Adsorbed layer on the square lattice, with V₁, V₂, W₁ and W₂

The infinite square lattice consists of the integer points (x, y), with metric R² = x² + y². Each site has an occupation n = 0 or 1, and H = Σ V nᵢnⱼ + Σ W nᵢnⱼnₖ, counting each pair once, with couplings labelled by symmetry class. The particles model adatoms on the hollow sites of an fcc(100) face, ignoring any lower symmetry of the substrate. W₁ acts on every image of the right triangle (0,0), (1,0), (0,1) (4 per site). W₂ acts on every image of the straight row (0,0), (1,0), (2,0) (2 per site).

class | R² | example | pairs per site
1 | 1 | (0,0) to (1,0) | 2
2 | 2 | (0,0) to (1,1) | 2

Bound the least energy per site E₀ at each coverage θ from 0 to 1, for (V₁, V₂, W₁, W₂) = (8, 1, 2, −1), (10, 2, −1, 2), (20, 12, 1, −4), (10, 1, −1, −1), (4, 2, −1, −1), (6, 2, 1, 1), (5, 3, 1, 2), (6, 5, 2, 1), (5, 3, −1, 1) and (6, −1, 1, 1).

With spatial averages θ = ⟨n⟩, P = ⟨nᵢnⱼ⟩ and T = ⟨nᵢnⱼnₖ⟩, the energy per site is E = 2V₁P₁ + 2V₂P₂ + 4W₁T₁ + 2W₂T₂. An inequality that holds in every state of a small cluster can be averaged over all the cluster's symmetry images. That makes it a linear constraint on these moments in any configuration, periodic or not. Below, a, b, c, … are the values on a cluster's sites, in order, and brackets give the classes of their pairs. Coexisting domains of two structures attain the chord between their points (θ, E). Kanamori's method proves a chord to be E₀ by writing E minus the chord as a sum of nonnegative terms.

For (8, 1, 2, −1), E = 16P₁ + 2P₂ + 8T₁ − 2T₂. A search of periodic cells suggests these structures, with moments (θ, P₁, P₂, T₁, T₂):
I: the empty lattice; (0, 0, 0, 0, 0); E = 0
II: particles only at (0,0), with periods (2,0), (0,2) (4-site 2×2 cell); (1/4, 0, 0, 0, 0); E = 0
III: particles only where x + y ≡ 0 mod 2 (2-site √2×√2 cell); (1/2, 0, 1/2, 0, 0); E = 1
IV: vacancies only at (0,0), with periods (2,0), (0,2) (4-site 2×2 cell); (3/4, 1/2, 1/2, 1/4, 1/2); E = 10
V: the full lattice; (1, 1, 1, 1, 1); E = 24

On the straight row a (0,0), b (1,0), c (2,0) [ab, bc in class 1; abc in T₂], ⟨ab(1−c) + bc(1−a)⟩ = 2P₁ − 2T₂, so L₁ = P₁ − T₂ ≥ 0.
Chord I–II is exact, as E = 2L₁ + 14P₁ + 2P₂ + 8T₁ ≥ 0.
On the square a (0,0), b (1,0), c (0,1), d (1,1) [ab, ac, bd, cd in class 1; ad, bc in 2], the integer N = a+b+c+d has ⟨N⟩ = 4θ and ⟨N²⟩ = 4θ + 8P₁ + 4P₂, so (N−1)(N−2) ≥ 0 gives L₂ = 1 − 4θ + 4P₁ + 2P₂ ≥ 0.
Chord II–III is exact, as E − (4θ − 1) = 2L₁ + L₂ + 10P₁ + 8T₁ ≥ 0.
On (0,0), (1,0) [in class 1], L₃ = ⟨(1−a)(1−b)⟩ = 1 − 2θ + P₁ ≥ 0.
On (0,0), (1,0), (0,1) [ab, ac in 1; bc in 2; abc in T₁], ⟨b(1−a)(1−c) + c(1−a)(1−b)⟩ = 2θ − 2P₁ − 2P₂ + 2T₁, so L₄ = θ − P₁ − P₂ + T₁ ≥ 0.
On the sites of L₂, N = a+b+c+d has ⟨N⟩ = 4θ and ⟨N²⟩ = 4θ + 8P₁ + 4P₂, so (N−2)(N−3) ≥ 0 gives L₅ = 3 − 8θ + 4P₁ + 2P₂ ≥ 0.
Chord III–IV is exact, as E − (36θ − 17) = 2L₁ + 2L₃ + 8L₄ + 5L₅ ≥ 0.
On (0,0), (1,1) [in class 2], L₆ = ⟨(1−a)(1−b)⟩ = 1 − 2θ + P₂ ≥ 0.
Chord IV–V is exact, as E − (56θ − 32) = 2L₁ + 22L₃ + 8L₄ + 10L₆ ≥ 0.

So at chemical potential μ the ground state has θ = 1/4 for 0 < μ < 4, θ = 1/2 for 4 < μ < 36 and θ = 3/4 for 36 < μ < 56. A linear program at fixed θ also bounds E₀, starting from the range that the one-site moment leaves each term alone (Fréchet's inequalities). The table gives its bound at the θ of II, III and IV as larger clusters are admitted, and the worst gap there, relative to the 17/4 by which III beats a random arrangement with the same θ, which has E = 21/4.

θ | 1/4 | 1/2 | 3/4 | gap
each term alone (Fréchet) | −1/2 | −1 | 19/2 | 47%
plus L on ≤ 3 sites | 0 | 0 | 10 | 24%
plus L on ≤ 4 sites | 0 | 1 | 10 | 0

For (10, 2, −1, 2), E = 20P₁ + 4P₂ − 4T₁ + 4T₂. The candidates are:
I: θ = 0, E = 0
II: θ = 1/4, E = 0
III: θ = 1/2, E = 2
VI: vacancies only where x − y ≡ 0 mod 3 (3-site cell); (2/3, 1/3, 1/2, 1/6, 0); E = 8
V: θ = 1, E = 24

On (0,0), (1,0), (0,1) [ab, ac in class 1; abc in T₁], ⟨ab(1−c) + ac(1−b)⟩ = 2P₁ − 2T₁, so L₇ = P₁ − T₁ ≥ 0.
Chord I–II is exact, as E = 4L₇ + 16P₁ + 4P₂ + 4T₂ ≥ 0.
Chord II–III is exact, as E − (8θ − 2) = 2L₂ + 4L₇ + 8P₁ + 4T₂ ≥ 0.
On the sites of L₄, L₈ = ⟨(1−a)(1−b)(1−c)⟩ = 1 − 3θ + 2P₁ + P₂ − T₁ ≥ 0.
Chord III–VI is exact, as E − (36θ − 16) = 12L₃ + 4L₈ + 4T₂ ≥ 0.
On the sites of L₁, L₉ = ⟨b(1−a)(1−c)⟩ = θ − 2P₁ + T₂ ≥ 0.
Chord VI–V is exact, as E − (48θ − 24) = 20L₃ + 4L₈ + 4L₉ ≥ 0.
So θ = 1/4 for 0 < μ < 8, θ = 1/2 for 8 < μ < 36 and θ = 2/3 for 36 < μ < 48.

For (20, 12, 1, −4), E = 40P₁ + 24P₂ + 4T₁ − 8T₂. The candidates are:
I: θ = 0, E = 0
II: θ = 1/4, E = 0
VII: particles only where y ≡ 0 mod 2 (2-site cell); (1/2, 1/4, 0, 0, 1/4); E = 8
IV: θ = 3/4, E = 29
V: θ = 1, E = 60

Chord I–II is exact, as E = 8L₁ + 32P₁ + 24P₂ + 4T₁ ≥ 0.
Chord II–VII is exact, as E − (32θ − 8) = 8L₁ + 8L₂ + 8P₂ + 4T₁ ≥ 0.
On the sites of L₇, L₁₀ = ⟨a(1−b)(1−c)⟩ = θ − 2P₁ + T₁ ≥ 0.
Chord VII–IV is exact, as E − (84θ − 34) = 8L₁ + 10L₅ + 4L₆ + 4L₁₀ ≥ 0.
Chord IV–V is exact, as E − (124θ − 64) = 8L₁ + 40L₃ + 24L₆ + 4L₁₀ ≥ 0.
So θ = 1/4 for 0 < μ < 32, θ = 1/2 for 32 < μ < 84 and θ = 3/4 for 84 < μ < 124. At θ = 1/2 the linear program's bound, with Fréchet's inequalities always kept, drops from 8 to 6 without L₁. No other single L matters there.

For (10, 1, −1, −1), E = 20P₁ + 2P₂ − 4T₁ − 2T₂. The candidates are:
I: θ = 0, E = 0
II: θ = 1/4, E = 0
III: θ = 1/2, E = 1
V: θ = 1, E = 16

Chord I–II is exact, as E = 2L₁ + 4L₇ + 14P₁ + 2P₂ ≥ 0.
Chord II–III is exact, as E − (4θ − 1) = 2L₁ + L₂ + 4L₇ + 10P₁ ≥ 0.
Chord III–V is exact, as E − (30θ − 14) = 2L₁ + 12L₃ + 2L₇ + 2L₈ ≥ 0.
So θ = 1/4 for 0 < μ < 4 and θ = 1/2 for 4 < μ < 30. At θ = 1/2 the linear program's bound drops from 1 to 0 without L₁. No other single L matters there.

For (4, 2, −1, −1), E = 8P₁ + 4P₂ − 4T₁ − 2T₂. The candidates are:
I: θ = 0, E = 0
II: θ = 1/4, E = 0
VII: θ = 1/2, E = 3/2
V: θ = 1, E = 6

Chord I–II is exact, as E = 2L₁ + 4L₇ + 2P₁ + 4P₂ ≥ 0.
On the square a (0,0), b (1,0), c (0,1), d (1,1), add these lines, whose means follow the arrows:
  −4(a + b + c + d) → −16θ
  4(ab + ac + bd + cd) → 16P₁
  4(ad + bc) → 8P₂
  −3(abc + abd + acd + bcd) → −12T₁
Over 2⁴ states the least sum is −4, so L₁₁ = 1 − 4θ + 4P₁ + 2P₂ − 3T₁ ≥ 0.
Chord II–VII is exact, as E − (6θ − 3/2) = 2L₁ + (3/2)L₁₁ + P₂ + (1/2)T₁ ≥ 0.
Chord VII–V is exact, as E − (9θ − 3) = 2L₁ + L₆ + L₈ + L₁₁ ≥ 0.
So θ = 1/4 for 0 < μ < 6 and θ = 1/2 for 6 < μ < 9. At θ = 1/2 the linear program's bound drops from 3/2 to 1 without L₁ and 1 without L₁₁. No other single L matters there.

For (6, 2, 1, 1), E = 12P₁ + 4P₂ + 4T₁ + 2T₂. The candidates are:
I: θ = 0, E = 0
II: θ = 1/4, E = 0
III: θ = 1/2, E = 2
VI: θ = 2/3, E = 20/3
VIII: vacancies only where 2x + y ≡ 0 mod 4 (4-site cell); (3/4, 1/2, 1/2, 1/4, 3/8); E = 39/4
IX: vacancies only where 2x − y ≡ 0 mod 5 (5-site √5×√5 cell); (4/5, 3/5, 3/5, 2/5, 2/5); E = 12
V: θ = 1, E = 22

Chord I–II is exact, as E = 12P₁ + 4P₂ + 4T₁ + 2T₂ ≥ 0.
Chord II–III is exact, as E − (8θ − 2) = 2L₂ + 4P₁ + 4T₁ + 2T₂ ≥ 0.
Chord III–VI is exact, as E − (28θ − 12) = 4L₄ + 4L₅ + 2T₂ ≥ 0.
On the centred square a (0,−1), b (−1,0), c (0,0), d (1,0), e (0,1), add:
  3c → 3θ
  −2(ac + bc + cd + ce) → −8P₁
  abc + acd + bce + cde → 4T₁
  ace + bcd → 2T₂
Over 2⁵ states the least sum is 0, so L₁₂ = 3θ − 8P₁ + 4T₁ + 2T₂ ≥ 0.
Chord VI–VIII is exact, as E − (37θ − 18) = 12L₃ + 2L₅ + L₁₂ ≥ 0.
Chord VIII–IX is exact, as E − (45θ − 24) = 20L₃ + 4L₆ + L₁₂ ≥ 0.
Chord IX–V is exact, as E − (50θ − 28) = 20L₃ + 4L₄ + 8L₆ + 2L₉ ≥ 0.
So θ = 1/4 for 0 < μ < 8, θ = 1/2 for 8 < μ < 28, θ = 2/3 for 28 < μ < 37, θ = 3/4 for 37 < μ < 45 and θ = 4/5 for 45 < μ < 50.

For (5, 3, 1, 2), E = 10P₁ + 6P₂ + 4T₁ + 4T₂. The candidates are:
I: θ = 0, E = 0
II: θ = 1/4, E = 0
X: particles only where 3x + y ≡ 0, 1 mod 6 (6-site cell); (1/3, 1/12, 0, 0, 0); E = 5/6
XI: particles only where 2x + y ≡ 0, 1 mod 4 (4-site cell); (1/2, 1/8, 1/4, 0, 0); E = 11/4
VI: θ = 2/3, E = 7
VIII: θ = 3/4, E = 21/2
IX: θ = 4/5, E = 64/5
V: θ = 1, E = 24

Chord I–II is exact, as E = 10P₁ + 6P₂ + 4T₁ + 4T₂ ≥ 0.
Chord II–X is exact, as E − (10θ − 5/2) = (5/2)L₂ + P₂ + 4T₁ + 4T₂ ≥ 0.
On the sites of L₁₂, add:
  c → θ
  −(ac + bc + cd + ce) → −4P₁
  abc + acd + bce + cde → 4T₁
  ace + bcd → 2T₂
Over 2⁵ states the least sum is 0, so L₁₃ = θ − 4P₁ + 4T₁ + 2T₂ ≥ 0.
Chord X–XI is exact, as E − ((23/2)θ − 3) = 3L₂ + (1/2)L₁₃ + 2T₁ + 3T₂ ≥ 0.
On the sites of L₁₁, add:
  a + b + c + d → 4θ
  −2(ab + ac + bd + cd) → −8P₁
  −2(ad + bc) → −4P₂
  3(abc + abd + acd + bcd) → 12T₁
Over 2⁴ states the least sum is 0, so L₁₄ = θ − 2P₁ − P₂ + 3T₁ ≥ 0.
Chord XI–VI is exact, as E − ((51/2)θ − 10) = (10/3)L₅ + (1/2)L₁₃ + (2/3)L₁₄ + 3T₂ ≥ 0.
Chord VI–VIII is exact, as E − (42θ − 21) = 14L₃ + L₅ + 4L₈ + 2L₁₂ ≥ 0.
Chord VIII–IX is exact, as E − (46θ − 24) = 18L₃ + 2L₆ + 4L₈ + 2L₁₂ ≥ 0.
Chord IX–V is exact, as E − (56θ − 32) = 22L₃ + 4L₄ + 10L₆ + 4L₉ ≥ 0.
So θ = 1/4 for 0 < μ < 10, θ = 1/3 for 10 < μ < 23/2, θ = 1/2 for 23/2 < μ < 51/2, θ = 2/3 for 51/2 < μ < 42, θ = 3/4 for 42 < μ < 46 and θ = 4/5 for 46 < μ < 56.

For (6, 5, 2, 1), E = 12P₁ + 10P₂ + 8T₁ + 2T₂. The candidates are:
I: θ = 0, E = 0
II: θ = 1/4, E = 0
X: θ = 1/3, E = 1
VII: θ = 1/2, E = 7/2
VIII: θ = 3/4, E = 55/4
IX: θ = 4/5, E = 86/5
V: θ = 1, E = 32

Chord I–II is exact, as E = 12P₁ + 10P₂ + 8T₁ + 2T₂ ≥ 0.
Chord II–X is exact, as E − (12θ − 3) = 3L₂ + 4P₂ + 8T₁ + 2T₂ ≥ 0.
Chord X–VII is exact, as E − (15θ − 4) = 4L₂ + L₁₃ + 2P₂ + 4T₁ ≥ 0.
Chord VII–VIII is exact, as E − (41θ − 17) = (17/3)L₅ + L₁₂ + (4/3)L₁₄ ≥ 0.
Chord VIII–IX is exact, as E − (69θ − 38) = 24L₃ + 4L₄ + 14L₆ + L₁₂ ≥ 0.
Chord IX–V is exact, as E − (74θ − 42) = 24L₃ + 8L₄ + 18L₆ + 2L₉ ≥ 0.
So θ = 1/4 for 0 < μ < 12, θ = 1/3 for 12 < μ < 15, θ = 1/2 for 15 < μ < 41, θ = 3/4 for 41 < μ < 69 and θ = 4/5 for 69 < μ < 74.

For (5, 3, −1, 1), E = 10P₁ + 6P₂ − 4T₁ + 2T₂. The candidates are:
I: θ = 0, E = 0
II: θ = 1/4, E = 0
X: θ = 1/3, E = 5/6
XI: θ = 1/2, E = 11/4
VI: θ = 2/3, E = 17/3
IX: θ = 4/5, E = 44/5
V: θ = 1, E = 14

Chord I–II is exact, as E = 4L₇ + 6P₁ + 6P₂ + 2T₂ ≥ 0.
Chord II–X is exact, as E − (10θ − 5/2) = (7/6)L₂ + (4/3)L₁₁ + P₂ + 2T₂ ≥ 0.
Chord X–XI is exact, as E − ((23/2)θ − 3) = L₂ + 2L₁₁ + (1/2)L₁₃ + T₂ ≥ 0.
Chord XI–VI is exact, as E − ((35/2)θ − 6) = 6L₈ + (1/2)L₁₃ + T₂ ≥ 0.
Chord VI–IX is exact, as E − ((47/2)θ − 10) = 4L₃ + 6L₈ + L₉ + (1/2)L₁₂ ≥ 0.
Chord IX–V is exact, as E − (26θ − 12) = 6L₃ + 2L₆ + 4L₈ + 2L₉ ≥ 0.
So θ = 1/4 for 0 < μ < 10, θ = 1/3 for 10 < μ < 23/2, θ = 1/2 for 23/2 < μ < 35/2, θ = 2/3 for 35/2 < μ < 47/2 and θ = 4/5 for 47/2 < μ < 26. At θ = 1/2 the linear program's bound drops from 11/4 to 21/8 without L₁₃. No other single L matters there.

For (6, −1, 1, 1), E = 12P₁ − 2P₂ + 4T₁ + 2T₂. The candidates are:
I: θ = 0, E = 0
III: θ = 1/2, E = −1
VI: θ = 2/3, E = 11/3
IX: θ = 4/5, E = 42/5
V: θ = 1, E = 16

Chord I–III is exact, as E + 2θ = 2L₄ + 14P₁ + 2T₁ + 2T₂ ≥ 0.
Chord III–VI is exact, as E − (28θ − 15) = 15L₃ + L₄ + L₁₄ + 2T₂ ≥ 0.
Chord VI–IX is exact, as E − ((71/2)θ − 20) = 20L₃ + 2L₄ + L₉ + (1/2)L₁₂ ≥ 0.
Chord IX–V is exact, as E − (38θ − 22) = 20L₃ + 4L₄ + 2L₆ + 2L₉ ≥ 0.
So θ = 1/2 for −2 < μ < 28, θ = 2/3 for 28 < μ < 71/2 and θ = 4/5 for 71/2 < μ < 38.

The searches whose results were kept took 0.8 s.